Spectral gap of a quantum graph with nine vertices and 15 wires

The wires are AB, AC, AD, BE, CH, GH, GI of length 1; CF, FI, HI of length 2; AE, BD, DE, EH, FG of length 3. The Hamiltonian is −d²/dx², with ψ continuous and outgoing slopes that add up to zero at each vertex, so λ₁ = 0. Bound the gap λ₂. How far does it rise when two vertices are merged?

Bounds are rounded outwards (lower ones down, upper ones up). Percentages and ratios come from the printed bounds.

No single cut disconnects the graph, so rearrangement compares it with a ring of the same length 28: λ₂ ≥ π²/196 ≥ 0.0503.

From above, take ψ linear on each wire, with A = −7, B = −10, C = 3, D = −11, E = −9, F = 12, G = 11, H = 7, I = 12.

wire | ℓ | ∫ψ′² | ∫ψ | ∫ψ²
AB | 1 | 9 | −17/2 | 73
AC | 1 | 100 | −2 | 37/3
AD | 1 | 16 | −9 | 247/3
AE | 3 | 4/3 | −24 | 193
BD | 3 | 1/3 | −63/2 | 331
BE | 1 | 1 | −19/2 | 271/3
CF | 2 | 81/2 | 15 | 126
CH | 1 | 16 | 5 | 79/3
DE | 3 | 4/3 | −30 | 301
EH | 3 | 256/3 | −3 | 67
FG | 3 | 1/3 | 69/2 | 397
FI | 2 | 0 | 24 | 288
GH | 1 | 16 | 9 | 247/3
GI | 1 | 1 | 23/2 | 397/3
HI | 2 | 25/2 | 19 | 554/3
all | 28 | 902/3 | 1/2 | 7160/3

With its mean removed, λ₂ ≤ (902/3)/(7160/3 − (1/2)²/28) = 101024/801917 ≤ 0.1260.

On all such functions, ∫ψ′² − 0.123∫ψ² has the diagonal (3.087, 2.128, 2.336, 1.380, 1.59, 1.046, 2.128, 2.546, 1.795) and the off-diagonals −1.0205 for ℓ = 1, −0.541 for ℓ = 2 and −0.3948 for ℓ = 3. Of its pivots 3.09, 1.79, 1.94, 0.626, −1.13, 0.961, 1.97, 2.26, 0.042, one is negative, so these functions' gap exceeds 0.123. The rest of a general ψ vanishes at the vertices, adds its energy without a cross term, and costs at least π²/9. By Cauchy–Schwarz, 1/λ₂ ≤ 1/0.123 + 9/π², so λ₂ ≥ 0.1105. Dividing the wires into equal elements, the same two arguments give:

length | nodes | lower | upper | width/upper | time
1 | 22 | 0.1178 | 0.1193 | 1.3% | 2 ms
1/2 | 50 | 0.11806 | 0.11843 | 0.31% | 3 ms
1/4 | 106 | 0.118113 | 0.118203 | 0.076% | 8 ms
1/8 | 218 | 0.118125 | 0.118148 | 0.019% | 30 ms

On a wire of length ℓ, a solution of energy k² is fixed by its end values, which allows an exact count. The number of levels below k² is Σ⌊kℓ/π⌋ plus the number of negative Gaussian pivots of the vertex matrix with diagonal Σ cot kℓ and off-diagonals −1/sin kℓ.

Here every kℓ is below π, so only the pivots count.

k | pivots, A to I | count
0.34369 | 8.98, 5.21, 5.64, 1.79, −3.57, 2.78, 5.70, 6.43, 0.00035 | 1
0.3437 | 8.98, 5.21, 5.64, 1.79, −3.57, 2.78, 5.70, 6.43, −9.6×10⁻⁶ | 2

The count alone gives 0.1181228 ≤ λ₂ ≤ 0.1181297, and its lower bound is 2.3 times the first one. The elements' best lower bound is sharper, so in all 0.118125 ≤ λ₂ ≤ 0.1181297.

Merging is one constraint, so the new gap lies between λ₂ and λ₃. The same count gives λ₃ ≤ 0.5264, and is repeated for eight of the 36 pairs, starting where the trial ψ differs most.

merged | trial ψ at its vertices | new λ₂ ≥ | new λ₂ ≤ | change of midpoint
D with F | −11, 12 | 0.30075 | 0.30076 | +155%
B with G | −10, 11 | 0.30610 | 0.30611 | +159%
A with I | −7, 12 | 0.26940 | 0.26941 | +128%
A with H | −7, 7 | 0.20680 | 0.20681 | +75%
C with F | 3, 12 | 0.15040 | 0.15041 | +27%
A with D | −7, −11 | 0.12517 | 0.12518 | +6.0%
D with E | −11, −9 | 0.11900 | 0.11901 | +0.74%
F with I | 12, 12 | 0.11813 | 0.11814 | +0.006%

Among these, the largest rise is 159%, for B with G.